Lower bounds from spin-reflection positivity for a 12-site piece of the triangular lattice in the attractive Hubbard model

The sites, with one orbital each, lie on a triangular grid:

 1   2   3   4
   5       6   7   8
         9  10  11
          12

The 19 nearest-neighbour bonds are 1–2–3–4, 6–7–8, 9–10–11, 1–5, 2–5, 3–6, 4–6, 4–7, 6–9, 6–10, 7–10, 7–11, 8–11, 9–12 and 10–12. The Hamiltonian is H = −t Σ hᵢⱼ + U Σ nᵢ↑nᵢ↓, where hᵢⱼ = Σσ (c†ᵢσ cⱼσ + h.c.) hops along a bond. Here t = 1 and U = −8, so energies are in units of t.

E(N) is the lowest energy of this finite lattice model with N electrons. We certify E(6) and its even neighbours.

Bounds are rounded outwards (lower ones down, upper ones up), unless marked ≈. Differences and percentages come from the printed numbers.

Every multiplet of 6 electrons has a state with three of each spin. Its amplitudes form a 220×220 matrix W, indexed by the up and down occupations a and b. H acts as L(W) = TW + WT + D∘W, where T is the one-body operator for three spinless fermions, ∘ multiplies entries and D(a, b) = −8a·b. So D is minus a Gram matrix.

Replacing a Hermitian W by |W| can't raise that term and changes no other, so some lowest state has W₀ ⪰ 0 (Lieb). If W ≻ 0 and L(W) ⪰ eW, then E(6) tr(W₀W) = tr(W₀L(W)) ≥ e tr(W₀W). This matrix form of Barta's bound needs only 220×220 factorizations for 48,400 amplitudes. The one-electron levels are −3.7594, −2.2424, −1.6180, −1.5171, 0.1537, 0.5233, 0.6180, 1, 1.2376, 1.4760, 2 and 2.1282. W = 1 has L(W) = 2T − 24, so the lowest three give e ≈ 2×(−7.6198) − 24 = −39.2396. The best determinant found gives −27.21082 and a converged Lanczos vector −28.92668. Errors below are measured from the latter, as shares of the correlation energy between the two, 1.71586.

The matrix exp(−βT) is a number-projected BCS state, and multiplying its entries by exp(−gD), a Gutzwiller factor, keeps it positive. With tr W² = 1 and δ = 10⁻⁷ added to the diagonal, the largest e and the Rayleigh quotient bracket E(6) (a dash is below −100):

β | g = 0 | g = 0.05 | g = 0.1 | g = 0.2 | g = 0.3
0.1 | [−34.3, −26.6] | [−35.6, −25.8] | [−36.7, −25.3] | [−38.0, −24.6] | [−38.7, −24.2]
0.2 | [−30.9, −28.00] | [−32.8, −27.3] | [−34.5, −26.4] | [−36.8, −25.2] | [−38.1, −24.5]
0.3 | [−40, −28.26] | [−30.7, −28.13] | [−32.7, −27.3] | [−35.7, −25.8] | [−37.5, −24.8]
0.5 | [−94, −27.0] | [−35.5, −28.44] | [−30.2, −28.42] | [−33.9, −26.7] | [−36.5, −25.3]
1 | [–, −23.8] | [−55, −26.9] | [−34.6, −28.52] | [−32.2, −27.8] | [−35.1, −26.1]
2 | [–, −22.4] | [−68, −25.8] | [−44, −27.93] | [−37.6, −28.06] | [−37.5, −26.3]

The best lower bound here, at β = 0.5 and g = 0.1, errs by 74%, and the best upper bound, at β = 1 and g = 0.1, by 24%. Lanczos vectors grown from W = 1 needn't be positive, so δ is tuned for their lower bounds.

steps | least eigenvalue of W | δ | E(6) ≥ | error | E(6) ≤ | error
4 | 0.003 | 0.03 | −30.86 | 113% | −28.400 | 31%
8 | −0.01 | 0.03 | −30.69 | 103% | −28.835 | 5.3%
12 | −0.007 | 0.1 | −33.59 | 272% | −28.900 | 1.6%
16 | −0.004 | 0.1 | −33.69 | 278% | −28.9199 | 0.40%
24 | −4×10⁻⁴ | 0.001 | −29.92 | 58% | −28.92635 | 0.019%
32 | 4×10⁻⁵ | 10⁻⁴ | −29.09 | 9.5% | −28.92666 | 0.0012%

After 111 Lanczos steps, W's eigenvalues begin 0.441, 0.433, 0.224, 0.211 and 0.207. With δ = 10⁻⁹ it proves −28.92669 ≤ E(6) ≤ −28.92668, in 0.4 s. Other sectors go the same way.

N | size of W | free electrons | E(N) ≥ | E(N) ≤ | E(N) − E(N − 2)
2 | 12 | −7.5188 | −10.6022 | −10.6021 | –
4 | 66 | −12.0036 | −19.8740 | −19.8739 | [−9.2719, −9.2717]
6 | 220 | −15.2396 | −28.9267 | −28.9266 | [−9.0528, −9.0526]
8 | 495 | −18.2738 | −37.6776 | −37.6775 | [−8.7510, −8.7508]
10 | 792 | −17.9664 | −45.6360 | −45.6358 | [−7.9585, −7.9582]

So at N = 6 the next pair costs 0.3016 to 0.3020 more than the last, against 0.2018 for free electrons.